Band minimum with Rashba spin–orbit coupling and a Zeeman term, in a hexagonal lattice with plane group p3m1

A spin-½ particle in the infinite plane has H = p² + p₁σy − p₂σx + 0.4 σz + V, where p₁ and p₂ are the components of −i∇ along ∇x and across it (on the side of ∇y), and

V = −0.2 C₁ − 0.1 C₂
C₁ = sin x − sin y − sin(x − y)
C₂ = cos(2x − y) + cos(x − 2y) + cos(x + y)

The coordinates are the phases bᵢ·r of the cell's reciprocal basis, so ∇² = ∂x² + ∂x∂y + ∂y², with energies in units of ħ²b₁²/2m. Reciprocal vectors G = (h, j) have integer entries, and |G|² = h² + hj + j². Bound its least energy E₁ over all Bloch vectors.

Bounds are rounded outwards (lower ones down, upper ones up), and squared distances are rounded up. Percentages come from the printed numbers.

Term by term V ≥ −(0.2×3 + 0.1×3) = −0.9, and subdividing the cell proves V ≥ v = −0.82. First bound E₀, the least energy of p² + V, whose eigenfunction is positive and so fully symmetric.

function | t = p² | mean square
f₁ = 1 | 0 | 1
f₂ = cos x + cos y + cos(x − y) | 1 | 3/2
f₃ = sin x − sin y − sin(x − y) | 1 | 3/2
f₄ = cos(2x − y) + cos(x − 2y) + cos(x + y) | 3 | 3/2
f₅ = cos 2x + cos 2y + cos(2x − 2y) | 4 | 3/2
f₆ = sin 2x − sin 2y − sin(2x − 2y) | 4 | 3/2
f₇ = sin(3x − 2y) − sin(3x − y) + sin(2x − 3y) − sin(2x + y) − sin(x − 3y) + sin(x + 2y) | 7 | 3

C₁f₁ = f₃
C₂f₁ = f₄
Vf₁ = −0.2 f₃ − 0.1 f₄
C₁f₃ = (3/2) f₁ − f₂ + f₄ − (1/2) f₅
C₂f₃ = f₃ − f₆ − (1/2) f₇
Vf₃ = −0.3 f₁ + 0.2 f₂ − 0.1 f₃ − 0.2 f₄ + 0.1 f₅ + 0.1 f₆ + 0.05 f₇

Orthogonal to f₁ and f₃, p² + V ≥ t + v ≥ 1 − 0.82 = 0.18. So E = −0.088 is a lower bound if the Schur complement of p² + V − E on f₁ and f₃ is nonnegative. Each other function lowers that by at most the product of its couplings over t + v − E, which leaves [[a, b], [b, c]], with
a = 0.088 − 0.015/2.268 ≥ 0.0813
c = 1.482 − 0.06/0.268 − 0.06/2.268 − 0.03/3.268 − 0.0075/6.268 ≥ 1.2212
|b| = |−0.3 − 0.03/2.268| ≤ 0.3133
As a > 0 and ac ≥ b², E₀ ≥ −0.088. From above, f₁ + u f₃ has energy (−0.6 u + 1.35 u²)/(1 + 1.5 u²), and u = 0.21 gives E₀ ≤ −0.062. More functions give −0.0756 ≤ E₀ ≤ −0.0755.

Without V the least energy is min [p² − √(p² + 0.16)] = −0.41, so E₁ ≥ −1.230. Multiplying the minimizing spinor plane wave by that eigenfunction gives E₁ ≤ E₀ − 0.41 ≤ −0.485. Completing squares, H = (p₁ + 0.5σy)² + (p₂ − 0.5σx)² − 0.5 + 0.4σz + V. A gauge field, even a matrix one, can't bring the kinetic energy below that of the spinor's modulus, so this diamagnetic inequality gives E₁ ≥ E₀ − 0.5 − 0.4 ≥ −0.976. Or give a share s of p² to the spin terms and the rest to V, and add the two parts' least energies. These rows include the best of s = 0.1, 0.2, …, 0.9:

s | spin part ≥ | lattice part ≥ | E₁ ≥
0.4 | −0.689 | −0.135 | −0.824
0.6 | −0.513 | −0.207 | −0.720
0.8 | −0.441 | −0.350 | −0.791

V's symmetries, with the spin turned to match and time reversed for each reflection, leave 1/6 of the zone, a triangle with corners Γ = (0, 0), K′ = (2/3, −1/3) and K = (1/3, 1/3). Keep 74 spinor waves, and use H ≥ p² − |p| − 1.22 on the rest, with |p| ≥ |G| − max |k|, in a Schur complement at energy 0.4, to get a lower matrix. Cut the domain into cells, and let μ be the lower matrix's least eigenvalue at k, which is at most the lowest band there. For any point c, μ − |k − c|² is concave in k, so its least value at the corners bounds the whole cell. With rounded entries, eight triangles give E₁ ≥ −0.611:

corners | μ there | c | squared distance to c | least difference
Γ, (1/3, −1/6), (1/6, 1/6) | −0.564, −0.577, −0.581 | (0.19, 0.01) | 0.039, 0.027, 0.022 | −0.604
(1/6, 1/6), (1/3, −1/6), (1/3, 1/12) | −0.581, −0.577, −0.586 | (0.27, 0.01) | 0.020, 0.025, 0.015 | −0.602
(1/6, 1/6), (1/3, 1/12), K | −0.581, −0.586, −0.595 | (0.27, 0.26) | 0.030, 0.025, 0.015 | −0.611
(1/3, −1/6), (1/2, −1/4), (1/2, 0) | −0.577, −0.583, −0.587 | (0.44, −0.09) | 0.026, 0.020, 0.018 | −0.605
(1/3, −1/6), (1/2, 0), (1/3, 1/12) | −0.577, −0.587, −0.586 | (0.42, −0.07) | 0.026, 0.017, 0.018 | −0.604
(1/3, 1/12), (5/12, 1/6), K | −0.586, −0.592, −0.595 | (0.33, 0.23) | 0.022, 0.007, 0.012 | −0.608
(1/3, 1/12), (1/2, 0), (5/12, 1/6) | −0.586, −0.587, −0.592 | (0.42, 0.1) | 0.010, 0.009, 0.005 | −0.597
(1/2, −1/4), K′, (1/2, 0) | −0.583, −0.584, −0.587 | (0.58, −0.16) | 0.022, 0.023, 0.020 | −0.607

Ritz's value at K gives E₁ ≤ −0.594012. The slack is the distance to the best upper bound, as a share of E₀ − E₁ ≈ 0.519. Now bisect the worst cell repeatedly, each half keeping its parent's bound if that is better. Here the corner values and distances aren't rounded.

method | E₁ ≥ | slack | time
diamagnetic | −0.976 | 74% | –
sharing, s = 0.6 | −0.720 | 24% | –
one triangle | −0.693 | 19% | 6 ms
eight triangles | −0.609 | 2.9% | 73 ms
30 triangles | −0.59456 | 0.11% | 0.3 s
120 triangles | −0.594091 | 0.015% | 1.1 s

So −0.594091 ≤ E₁ ≤ −0.594012. At Γ the band is at least −0.564, so the minimum isn't there. The spin terms gain between 1.26 and 1.27 times what they do without V. At other couplings:

spin–orbit terms times | E₀ − E₁ | without V | a near-best k
0.5 | [0.412, 0.413] | 0.400 | (0, 0)
1 | [0.518, 0.519] | 0.410 | (0.33, 0.33)
1.5 | [0.805, 0.806] | 0.634 | (0.33, 0.33)